Ground-state conditions on ⟨X⟩ for the transverse-field Ising ferromagnet on the rhombus-decorated square lattice, h = 2

Spins 1/2 with Pauli matrices X, Y, Z sit on the infinite square lattice with every bond replaced by two paths of two bonds. Its 2D cell has five sites (A, B1 to B4), and B1(0,1) is B1 shifted by (0,1) cells. Each cell's eight bonds are equivalent, with J = −1: A–B1, A–B1(0,1), A–B2, A–B2(1,0), A–B3, A–B3(−1,0), A–B4, A–B4(0,1).
H = Σ J ZᵢZⱼ − h Σ Xᵢ counts each bond once, with h = 2. Bound x(B), the mean of ⟨X⟩ over the B sites, from both sides, for every periodic state that has the least energy per site, e.

Bounds and ranges are rounded outwards (lower ends down, upper ends up). Widths and percentages come from the printed numbers.

Let z be the mean of ⟨ZZ⟩ over the bonds and x(A), x(B) those of ⟨X⟩ over each letter's sites. Then e = −1.6 z − 0.4 x(A) − 1.6 x(B). A ground state is stationary, ⟨[H, O]⟩ = 0 for any local O. It is also stable, ⟨P†[H, P]⟩ ≥ 0, as no local operator P can lower its energy (Bratteli–Kishimoto–Robinson). Both conditions are linear in the state, so they survive averaging over symmetries.

Call B1 site 0 and its neighbours A, A(0,−1) sites 1 to 2. Then
  [H, Z₀]/2i = 2Y₀
  [H, Y₀]/2i = −2Z₀ + X₀Z₁ + X₀Z₂
For P = aZ₀ + ibY₀, stability reads a²(2x(B)) + 2ab(2) + b²(2x(B) + 2z) ≥ 0 for all real a and b. So x(B) > 0 and, since |⟨ZZ⟩| ≤ 1, the determinant gives 2x(B)² + 2x(B) ≥ 2. That alone proves x(B) ≥ 0.618.
Stationarity of Y₀Z₁, with equivalent strings merged, is
  x(B) + 2⟨Y₀Y₁⟩ − 2z + ⟨X₀Z₁Z₂⟩ = 0.

Any state bounds e from above. These repeat a unit along the given cell vectors, perhaps with commuting or disjoint gates on top, so that interval arithmetic can evaluate them on the infinite lattice.
optimized unit | repeated by | e ≤
five unentangled spins | (1,0) (0,1) | −2.3323
five spins with 8 commuting gates exp(−iθSᶻSᶻ), one a bond, in local axes | (1,0) (0,1) | −2.3402
one 15-site cluster | (1,0) (0,3) | −2.3378
one 15-site cluster joined by three 4-site gates | (1,1) (1,−2) | −2.3415

The matrix ⟨P†Q⟩ over any list of operators is positive semidefinite in every state. A ground state averaged over symmetries keeps its energy, so entries can be equated under translations and 16 point operations, and many vanish or coincide by spin symmetries and time reversal. Optimizing over the remaining entries, or moments, is a semidefinite program, whose dual certificate is verified in interval arithmetic. Lists are centred on A and B1, with 1 included, and reach is the sum of an operator's sites' distances from the centre, in bonds. This positivity uses X, Y, Z to reach 2 (39+48); H's own bond strings to reach 3 (16+16); other Pauli strings on bonds to reach 1 (64+16); products of spins two steps apart to reach 2 (288+126). Stability uses X, Y, Z to reach 2 (39+48); bond strings to reach 1 (72+18). The equations come from those short products O of two listed operators whose commutator needs no new moment. Each row minimizes and maximizes x(B), and also e where no trial energy is assumed.
row | constraints | moments | equations | x(B) | width, of the possible 2 | e | seconds for x(B)
1 | positivity, and e at most the unentangled state's | 844 | 0 | 0.655 to 0.847 | 9.6% | ≥ −2.3507 | 5
2 | positivity, and e at most the best trial state's | 844 | 0 | 0.686 to 0.822 | 6.8% | ≥ −2.3507 | 5
3 | positivity and stationarity, with no trial state | 844 | 31 | −0.949 to 0.949 | 95% | −2.3502 to 2.3502 | 4
4 | row 3, and stability for P on one site | 844 | 31 | 0.728 to 0.939 | 11% | −2.3502 to −2.0244 | 5
5 | row 3, and stability for sums of one-site operators | 879 | 47 | 0.734 to 0.923 | 9.5% | −2.3500 to −2.1076 | 6
6 | row 5, with bond strings in those sums | 1031 | 83 | 0.742 to 0.919 | 8.9% | −2.3492 to −2.1934 | 8
7 | row 6 without stationarity | 1031 | 0 | 0.741 to 0.928 | 9.4% | −2.3505 to −2.1847 | 6
8 | row 6, and e at most the best trial state's | 1031 | 83 | 0.742 to 0.779 | 1.9% | ≥ −2.3492 | 8
9 | row 8 with longer lists | 3581 | 298 | 0.742 to 0.759 | 0.85% | ≥ −2.3449 | 91

Row 9 takes X, Y, Z to reach 4 (135+162); H's own bond strings to reach 5 (40+28); other Pauli strings on bonds to reach 3 (128+128) for positivity and X, Y, Z to reach 4 (135+162) for stability. The trial energy alone (row 2) leaves a window of 0.136, stability and stationarity alone (row 6) leave 0.177, and together (row 8) they leave 0.037. With no wavefunction at all, the conditions prove e ≤ −2.1934, which is weaker than even the unentangled state.

The rows' certificates aren't printed. Row 9 gives the best lower bound on e, and a trial state the best upper one. So −2.3449 ≤ e ≤ −2.3415, which is 0.0092 to 0.0126 below the unentangled state's −2.3323. Quantum Monte Carlo on 980 sites at temperature 1/10 gives an uncertified −2.3416 ± 0.0004.
The result is 0.742 ≤ x(B) ≤ 0.759, from row 9. The unentangled state has 0.729, which is ruled out, and the best trial state has 0.743. Row 8 also bounds other symmetry-averaged means:
mean | proved range
z | 0.568 to 0.626
x(A) | 0.386 to 0.465
ZZ on A–A(1,0) (2 steps apart) | 0.737 to 0.838
ZZ on A–B1(1,0) (3 steps apart) | 0.524 to 0.614
ZZ on A–B1(0,−1) (3 steps apart) | 0.522 to 0.615
ZZ on A–A(1,1) (4 steps apart) | 0.696 to 0.856

At other fields, row 6 needs no trial state to give:
h | x(B) | e | width of e's range, relative to its lower end
0.5 | 0.243 to 0.735 | −1.6525 to −0.8630 | 48%
1 | 0.451 to 0.805 | −1.8035 to −1.2904 | 28%
1.5 | 0.615 to 0.871 | −2.0393 to −1.7351 | 15%
2.5 | 0.844 to 0.948 | −2.7259 to −2.6616 | 2.4%
3 | 0.925 to 0.966 | −3.1593 to −3.1372 | 0.70%
4 | 0.978 to 0.982 | −4.1069 to −4.1037 | 0.078%